Uncertainty principles compared for a linear-plus-quadratic potential in three dimensions

(a) A particle in three dimensions has H = −∇² + V with V = r²/2 + r/2 (ħ²/2m = 1). E₀ is its lowest energy. Find which inequalities for the kinetic energy T bound E₀, and how well.
(b) E₀ is its lowest energy with angular momentum ℓ = 1. The rest is as in (a).
(c) E₀ is its lowest energy with angular momentum ℓ = 2. The rest is as in (a).

Bounds are rounded outwards (lower ones down, upper ones up). Gaps and percentages come from the rounded numbers as printed.

(a) The ground state has no node, so work among radial states. Here ∇²ψ = ψ″ + 2ψ′/r, with weight r².

The radial field r^q has divergence (q + 2)r^(q − 1), so Cauchy–Schwarz gives 4T⟨r^(2q)⟩ ≥ (q + 2)²⟨r^(q − 1)⟩². The power means ⟨r^k⟩^(1/k) grow with k.

Hardy, q = −1. T ≥ (1/4)⟨1/r²⟩, so H ≥ U = r²/2 + r/2 + 1/(4r²), and
  r²(U − 13/12) = r⁴/2 + r³/2 − 13r²/12 + 1/4 = (r − 3/4)²(r²/2 + 5r/4 + 197/480) + (1/10)(r − 7/16)² ≥ 0
gives E₀ ≥ 13/12 > 1.0833.

Coulomb, q = 0. With s = 1/⟨1/r⟩, T ≥ 1/s², while ⟨r²⟩ ≥ s² and ⟨r⟩ ≥ s. So ⟨H⟩ ≥ F = s²/2 + s/2 + 1/s², and
  s²(F − 79/40) = s⁴/2 + s³/2 − 79s²/40 + 1 = (s − 11/10)²(s²/2 + 8s/5 + 124/325) + (363/650)(s − 54/55)² ≥ 0
gives E₀ ≥ 79/40 = 1.975.

Intermediate, q = 1/2. With s = ⟨r⟩, ⟨1/√r⟩² ≥ 1/s and T ≥ 25/(16s²), while ⟨r²⟩ ≥ s² and ⟨r⟩ = s. So ⟨H⟩ ≥ F = s²/2 + s/2 + 25/(16s²), and
  s²(F − 19/8) = s⁴/2 + s³/2 − 19s²/8 + 25/16 = (s − 5/4)²(s²/2 + 7s/4 + 23/32) + (1/2)(s − 15/16)² ≥ 0
gives E₀ ≥ 19/8 = 2.375.

Heisenberg, q = 1. With s = √⟨r²⟩, T ≥ 9/(4s²). But ⟨r⟩ ≤ s points the wrong way for r/2, so the minimum of s²/2 + s/2 + 9/(4s²), about 2.821, is not shown to be a bound. Numerically it lies above E₀.

Upper bound. The mean energy of any trial state is at least E₀. The state ψ = e^(−a²r²/2) has ⟨rⁿ⁺²⟩/⟨rⁿ⟩ = (n + 3)/(2a²) and ⟨r⟩ = 2/(√π·a), and kinetic energy 3a²/2. So ⟨H⟩ = 3a²/2 + 3/(4a²) + 1/(√π·a), which has a minimum near a = 0.905, and a = 9/10 gives E₀ ≤ 243/200 + 25/27 + 10/(9√π) < 2.7679.

So 2.3750 ≤ E₀ ≤ 2.7679, a gap of 14% of the zero-point energy. Numerically (uncertified) E₀ ≈ 2.76706. On the same scale the lower bounds 1.0833, 1.9750 and 2.3750 miss it by 61%, 29% and 14%, and the upper by 0.030%.

(b) Writing ψ = rYf(r), with Y a spherical harmonic, makes f a radial function in 5 dimensions, with ∇²f = f″ + 4f′/r and weight r⁴.

The radial field r^q has divergence (q + 4)r^(q − 1), so Cauchy–Schwarz gives 4T⟨r^(2q)⟩ ≥ (q + 4)²⟨r^(q − 1)⟩².

Hardy, q = −1. T ≥ (9/4)⟨1/r²⟩, so H ≥ U = r²/2 + r/2 + 9/(4r²), and
  r²(U − 25/9) = r⁴/2 + r³/2 − 25r²/9 + 9/4 = (r − 4/3)²(r²/2 + 11r/6 + 11/9) + 25/324 ≥ 0
gives E₀ ≥ 25/9 > 2.7777.

Coulomb, q = 0. With s = 1/⟨1/r⟩, T ≥ 4/s², while ⟨r²⟩ ≥ s² and ⟨r⟩ ≥ s. So ⟨H⟩ ≥ F = s²/2 + s/2 + 4/s², and
  s²(F − 18/5) = s⁴/2 + s³/2 − 18s²/5 + 4 = s(s − 3/2)²(s/2 + 2) + (51/40)(s − 30/17)² + 1/34 ≥ 0
gives E₀ ≥ 18/5 = 3.6.

Intermediate, q = 1/2. With s = ⟨r⟩, ⟨1/√r⟩² ≥ 1/s and T ≥ 81/(16s²), while ⟨r²⟩ ≥ s² and ⟨r⟩ = s. So ⟨H⟩ ≥ F = s²/2 + s/2 + 81/(16s²), and
  s²(F − 145/36) = s⁴/2 + s³/2 − 145s²/36 + 81/16 = (s − 5/3)²(s²/2 + 13s/6 + 65/36) + 61/1296 ≥ 0
gives E₀ ≥ 145/36 > 4.0277.

Heisenberg, q = 1. With s = √⟨r²⟩, T ≥ 25/(4s²). But ⟨r⟩ ≤ s points the wrong way for r/2, so the minimum of s²/2 + s/2 + 25/(4s²), about 4.446, is not shown to be a bound. Numerically it lies above E₀.

Upper bound. The state f = e^(−a²r²/2) has ⟨rⁿ⁺²⟩/⟨rⁿ⟩ = (n + 5)/(2a²) and ⟨r⟩ = 8/(3√π·a), and kinetic energy 5a²/2. So ⟨H⟩ = 5a²/2 + 5/(4a²) + 4/(3√π·a), which has a minimum near a = 0.892, and a = 7/8 gives E₀ ≤ 245/128 + 80/49 + 32/(21√π) < 4.4065.

So 4.0277 ≤ E₀ ≤ 4.4065, a gap of 8.6% of the height above the bottom of the well. Numerically (uncertified) E₀ ≈ 4.40304. On the same scale the lower bounds 2.7777, 3.6000 and 4.0277 miss it by 37%, 18% and 8.5%, and the upper by 0.079%.

(c) Writing ψ = r²Yf(r), with Y a spherical harmonic, makes f a radial function in 7 dimensions, with ∇²f = f″ + 6f′/r and weight r⁶.

The radial field r^q has divergence (q + 6)r^(q − 1), so Cauchy–Schwarz gives 4T⟨r^(2q)⟩ ≥ (q + 6)²⟨r^(q − 1)⟩².

Hardy, q = −1. T ≥ (25/4)⟨1/r²⟩, so H ≥ U = r²/2 + r/2 + 25/(4r²), and
  r²(U − 35/8) = r⁴/2 + r³/2 − 35r²/8 + 25/4 = (r − 7/4)²(r²/2 + 9r/4 + 63/32) + 113/512 ≥ 0
gives E₀ ≥ 35/8 = 4.375.

Coulomb, q = 0. With s = 1/⟨1/r⟩, T ≥ 9/s², while ⟨r²⟩ ≥ s² and ⟨r⟩ ≥ s. So ⟨H⟩ ≥ F = s²/2 + s/2 + 9/s², and
  s²(F − 26/5) = s⁴/2 + s³/2 − 26s²/5 + 9 = (s − 2)²(s²/2 + 5s/2 + 1) + (9/5)(s − 5/3)² ≥ 0
gives E₀ ≥ 26/5 = 5.2.

Intermediate, q = 1/2. With s = ⟨r⟩, ⟨1/√r⟩² ≥ 1/s and T ≥ 169/(16s²), while ⟨r²⟩ ≥ s² and ⟨r⟩ = s. So ⟨H⟩ ≥ F = s²/2 + s/2 + 169/(16s²), and
  s²(F − 45/8) = s⁴/2 + s³/2 − 45s²/8 + 169/16 = (s − 2)²(s²/2 + 5s/2 + 11/8) + (s − 9/4)² ≥ 0
gives E₀ ≥ 45/8 = 5.625.

Heisenberg, q = 1. With s = √⟨r²⟩, T ≥ 49/(4s²). But ⟨r⟩ ≤ s points the wrong way for r/2, so the minimum of s²/2 + s/2 + 49/(4s²), about 6.033, is not shown to be a bound. Numerically it lies above E₀.

Upper bound. The state f = e^(−a²r²/2) has ⟨rⁿ⁺²⟩/⟨rⁿ⟩ = (n + 7)/(2a²) and ⟨r⟩ = 16/(5√π·a), and kinetic energy 7a²/2. So ⟨H⟩ = 7a²/2 + 7/(4a²) + 8/(5√π·a), which has a minimum near a = 0.885, and a = 7/8 gives E₀ ≤ 343/128 + 16/7 + 64/(35√π) < 5.9971.

So 5.6250 ≤ E₀ ≤ 5.9971, a gap of 6.2% of the height above the bottom of the well. Numerically (uncertified) E₀ ≈ 5.99527. On the same scale the lower bounds 4.3750, 5.2000 and 5.6250 miss it by 27%, 13% and 6.2%, and the upper by 0.031%.